Three different atoms in a one-dimensional trap

Atoms A, B and C of masses 1, 1 and 2 move on a continuous line, each in a harmonic trap with ħ = ω = 1. Pairs repel by gδ(x − x′), with g(AB) = 2, g(AC) = 1 and g(BC) = 10. E is the second level of even parity of the internal motion, without the centre of mass's ½.

Bounds are rounded outwards (lower ones down, upper ones up). Gaps come from the printed numbers.

In mass-scaled coordinates this is a plane oscillator, where a pair of reduced mass μ makes a δ line of strength γ = g√μ: 2√(1/2) = 1.4142 for AB, 1√(2/3) = 0.81650 for AC and 10√(2/3) = 8.1650 for BC. Each ordering fills a wedge of angle φ, with cos²φ = (1/2) × (2/3)/1² = 1/3 (54.736°) for BAC, cos²φ = (1/2) × (2/3)/1² = 1/3 (54.736°) for ABC and cos²φ = (2/3) × (2/3)/2² = 1/9 (70.529°) for ACB. Free levels are 1, 3, 3, 3, 5, 5, 5, 5, …, and hard cores on all three pairs give 1 + 180°/54.736° in BAC, so 3 ≤ E ≤ 4.289.

In the free states with (2, 0), (1, 1) and (0, 2) quanta along and across AB, √π V = 1.4142 × [[1, 0, 0], [0, 0, 0], [0, 0, 1/2]] + 0.81650 × [[1/3, 0, 1/3], [0, 2/3, 1/3], [1/3, 1/3, 1/2]] + 8.1650 × [[1/3, 0, 1/3], [0, 2/3, −1/3], [1/3, −1/3, 1/2]] ≈ [[4.408, 0, 2.994], [0, 5.988, −2.450], [2.994, −2.450, 5.198]], with eigenvalues 1.177, 5.348 and 9.069, so first order estimates 3 + 1.177/√π = 3.664.

Weinstein weakens each line by letting it act on only n Hermite modes. With G their free resolvent, each negative eigenvalue of 1/γ + G(ε) is a level lifted above ε. Take ε = 3.13 and the mode exp(−x²/2), which leaves 2.63 for the motion across. On one line G = Γ(−1.065)/2Γ(−0.565) = −2.0879. Between lines √π G = Σⱼ C(2j, j) 4⁻ʲ cos²ʲφ/(2j + 1 − ε):
AB and AC: −1/2.13 − (1/6)/0.13 + (1/24)/1.87 + (5/432)/3.87 + (35/10368)/5.87 + …, so the whole series gives G = −0.9735
AB and BC: −1/2.13 − (1/6)/0.13 + (1/24)/1.87 + (5/432)/3.87 + (35/10368)/5.87 + …, so G = −0.9735
AC and BC: −1/2.13 − (1/18)/0.13 + (1/216)/1.87 + (5/11664)/3.87 + 4.17×10⁻⁵/5.87 + …, so G = −0.5045.
On AB, AC and BC, 1/γ + G = [[0.7071 − 2.0879, −0.9735, −0.9735], [−0.9735, 1.2247 − 2.0879, −0.5045], [−0.9735, −0.5045, 0.1225 − 2.0879]], with eigenvalues −3.14, −0.988 and −0.086. Of four free levels under 3.13, one can stay, so E ≥ 3.13. At 3.18, [[−0.768, −0.766, −0.766], [−0.766, −0.250, −0.431], [−0.766, −0.431, −1.352]] lifts two of four, too few.

Rayleigh–Ritz with polynomials in each wedge's polar coordinates gives upper bounds. Gaps are relative to the shift from 3, about 0.434.
n | trial functions | lower | upper | gap | time
1 | 7 | 3.13 | 4.24 | 256% | 60 ms
2 | 19 | 3.433 | 3.453 | 4.6% | 70 ms
4 | 61 | 3.43406 | 3.43419 | 0.030% | 80 ms
8 | 127 | 3.434141 | 3.434171 | 0.0069% | 0.12 s
16 | 271 | 3.4341609 | 3.4341700 | 0.0021% | 0.25 s
32 | 433 | 3.4341669 | 3.4341700 | 0.00071% | 0.75 s
So 3.4341669 ≤ E ≤ 3.4341700. Eight modes give 3.120 without AB (whose trial ⟨V⟩ is 0.263), 3.423 without AC (whose trial ⟨V⟩ is 0.008) and 3.251 without BC (whose trial ⟨V⟩ is 0.001).

The same methods enclose the other low levels of this symmetry.
level | free | bounds (lower at n = 8) | all cores hard
lowest | 1 | [2.5598, 2.5612] | 1 + 180°/70.529° ≈ 3.552 in ACB
third | 3 | [3.948444, 3.948451] | 1 + 180°/54.736° ≈ 4.289 in ABC
fourth | 3 | [4.4511, 4.4548] | 3 + 180°/70.529° ≈ 5.552 in ACB
fifth | 5 | [5.321836, 5.321870] | 1 + 360°/70.529° ≈ 6.104 in ACB
sixth | 5 | [5.415460, 5.415496] | 3 + 180°/54.736° ≈ 6.289 in BAC

Scaling all couplings:
g(AB), g(AC), g(BC) | lower at n = 16 | upper
0.2, 0.1, 1 | 3.0634592 | 3.0634593
1, 0.5, 5 | 3.2656590 | 3.2656618
4, 2, 20 | 3.631861 | 3.631880
20, 10, 100 | 4.0666798 | 4.0666841